Delsarte–Yudin and Cohn–Woo three-point bounds for 81 particles on the sphere S⁸ with the Gaussian core exp(−2r²)

N = 81 classical particles lie on the unit sphere in ℝ⁹, and r is the chord between two. The energy E sums exp(−2r²) over all 3240 pairs, and E₀ is its minimum.

Bounds are rounded outwards (lower ones down, upper ones up). The percentages that pairs and triples leave or close come from the printed bounds.

With t = x·y = 1 − r²/2, a pair has f(t) = exp(4t − 4). The zonal polynomials of S⁸ are P₁ = t, P₂ = (9t² − 1)/8, P₃ = (11t³ − 3t)/8, P₄ = (143t⁴ − 66t² + 3)/80, P₅ = (39t⁵ − 26t³ + 3t)/16, … By the addition theorem, each structure factor S_k = 1 + (2/81) Σ_pairs P_k(t) is a sum of squares. For h = Σ c_k P_k,
E = 3280.5 c₀ − 40.5 h(1) + Σ_pairs (f − h) + 40.5 Σ_(k≥1) c_k S_k,
so E₀ ≥ 3280.5 c₀ − 40.5 h(1) if h ≤ f and c₁, c₂, … ≥ 0.

Where should h touch f? The uniform moments are ⟨t^j⟩ = 0, 1/9, 0, 1/33, 0, … If S₁ to S_m vanished, a particle's 80 partners would have Σ t^j = 81⟨t^j⟩ − 1 = −1, 8, −1, 16/11, −1, … up to j = m. Rule m, the Gauss or Radau quadrature for these sums, puts w partners at each root t of a polynomial. As f's derivatives are nonnegative, its Hermite interpolant there is an h ≤ f. Each has c_k ≥ 0, and proves E₀ ≥ 40.5 Σ w f. The last column is the rule's own 1 + Σ w P_(m+1)(t), which no real configuration can make negative. All entries are calculated from the unrounded t and w.
m | polynomial | t (w) | f(t) | lower bound | S_(m+1)
1 | 80t + 1 | −0.013 (80) | 0.01742 | 56.4 | −9.0
2 | (t + 1)(79t − 7) | −1 (7.43), 0.089 (72.57) | 0.0003355, 0.02611 | 76.8 | −8.8
3 | 71t² + 8t − 7 | −0.375 (34.5), 0.263 (45.5) | 0.004081, 0.05238 | 102.21 | −0.99
4 | (t + 1)(77t² + 2t − 7) | −1 (0.79), −0.315 (38.24), 0.289 (40.97) | 0.0003355, 0.005200, 0.05815 | 104.53 | 0.41
At m = 5, 33t³ + 44t² − t − 4 has a root outside (−1, 1). Rule 4 has S₆ = 3.1, S₇ = 0.066, S₈ = 1.1, S₉ = 0.27, S₁₀ = 2.0, and nothing negative up to k = 18, so by duality those degrees add nothing.

For an explicit h of degree 4, round the nodes to −1, −0.3, −0.3, 0.3, 0.3 (doubled where h is tangent). Calculated unrounded and shown to 5 decimals, f's divided differences are
order 0: 0.00034, 0.00552, 0.00552, 0.06081, 0.06081
order 1: 0.0074, 0.02207, 0.09216, 0.24324
order 2: 0.02095, 0.11682, 0.25181
order 3: 0.07374, 0.22499
order 4: 0.11634
h = 0.00034 + 0.0074(t + 1) + 0.02095(t + 1)(t + 0.3) + 0.07374(t + 1)(t + 0.3)² + 0.11634(t + 1)(t + 0.3)²(t − 0.3)
= 0.01752 + 0.07191t + 0.16337t² + 0.22499t³ + 0.11634t⁴
= 0.0392 + 0.13327 P₁ + 0.19295 P₂ + 0.16363 P₃ + 0.06509 P₄.
Here f − h = (t + 1)(t + 0.3)²(t − 0.3)² f⁽⁵⁾(ξ)/120 ≥ 0, h(1) = 0.5941 and E₀ ≥ 104.5.

Could real particles follow rule 4? Call its shells A, B, C. The polynomials ℓ_a = Σ ℓ_ak P_k that are 1 on shell a and 0 on the others are 0.0229 + 0.0294 P₁ + 1.0065 P₂, 0.4296 − 1.7196 P₁ − 2.1492 P₂, 0.5475 + 1.6902 P₁ + 1.1427 P₂. Sums of their products would be uniform averages, so a pair in shell c, at t, would carry 81 Σ ℓ_ak ℓ_bk P_k(t)/n_k − ℓ_a(1)δ_bc − ℓ_b(1)δ_ac triangles with the other sides a and b, where n_k = 1, 9, 44 counts harmonics. The table uses the unrounded t and ℓ, and takes each triangle on one of its sides.
ab on c | Gram determinant | count
AA on A | −4 | −0.218
AB on A | −1.729 | 0.708
AC on A | −0.506 | −0.696
BB on A | −0.396 | −3.157
BC on A | −0.001 | 40.689
CC on A | −0.334 | 0.973
BB on B | 0.64 | 13.338
BC on B | 0.776 | 23.967
CC on B | 0.682 | 16.154
CC on C | 0.798 | 24.869
The count is negative for AA on A, AC on A and BB on A. The count is positive, although a negative determinant forbids the triangle, for AB on A, BC on A and CC on A.

For three distinct particles x, y, z let u = x·y, v = x·z, p = y·z − uv and q = (1 − u²)(1 − v²). The zonal polynomials of the azimuths about x become Q₀ = 1, Q₁ = p, Q₂ = (8p² − q)/7, Q₃ = (10p³ − 3pq)/7, Q₄ = (40p⁴ − 20p²q + q²)/21, Q₅ = (56p⁵ − 40p³q + 5pq²)/21, … Averaged over triples, M_k[i, j] = 79⟨u^i v^j Q_k⟩ + ⟨u^(i+j) (1 − u²)^k⟩ is positive semidefinite, by the same addition theorem, and the Gram determinant requires q ≥ p². A semidefinite program adds this up to total degree D, and interval arithmetic verifies its bound.
D | moments | nearest shells t (w) with w > 0.06, uncertified | lower bound | seconds
8 | 40 | −1 (0.8), −0.31 (38.2), 0.29 (40.9) | 104.576 | 1.1
10 | 66 | −1 (0.6), −0.88 (0.4), −0.33 (28.8), −0.26 (9.7), 0.29 (40.5) | 104.683 | 0.5
12 | 101 | …, −0.78 (0.2), −0.57 (1.5), −0.3 (37.1), 0.14 (1.4), 0.29 (39.2) | 104.753 | 1.2
14 | 146 | −1 (0.7), −0.57 (1.4), −0.3 (37.1), 0.14 (2.4), 0.3 (38.4) | 104.794 | 3.4
16 | 203 | −1 (0.7), −0.55 (1.8), −0.3 (36.9), 0.19 (3.4), 0.3 (37.3) | 104.799 | 9.6

The best of 1000 numerical descents has, numerically, 18 kinds of site, with t from −0.999 to 0.458. Its verified energy gives 104.799 ≤ E₀ ≤ 105.572. Random positions average 135.79, so the correlation energy (the amount that the upper bound saves) is 30.22. Pairs alone leave 3.4% of the correlation energy. Triples close 4.4% of that at D = 8, 14.7% at D = 10, 21.4% at D = 12, 25.3% at D = 14 and 25.8% at D = 16, leaving 2.6%.

At D = 12 the gain over pairs (uncertified) falls to 25% without M₁, 43% without M₂ and 24% without M₃. It stays above 95% without any one of q ≥ p², M₀, M₄ and M₅. These tests don't cover the other constraints. At D = 16, S₁ to S₆ are 0, 0.00084, 0, 0.039, 0.48, 2.9 in the relaxed optimum (where 0 means under 10⁻⁴) and 4.6×10⁻⁸, 0.0072, 0.0034, 0.094, 0.75, 2.4 in the trial. On the trial, the certificate's slack comes from penalized triangles (33%), M₃ (31%), M₂ (19%), M₄ (12%) and smaller terms (5%).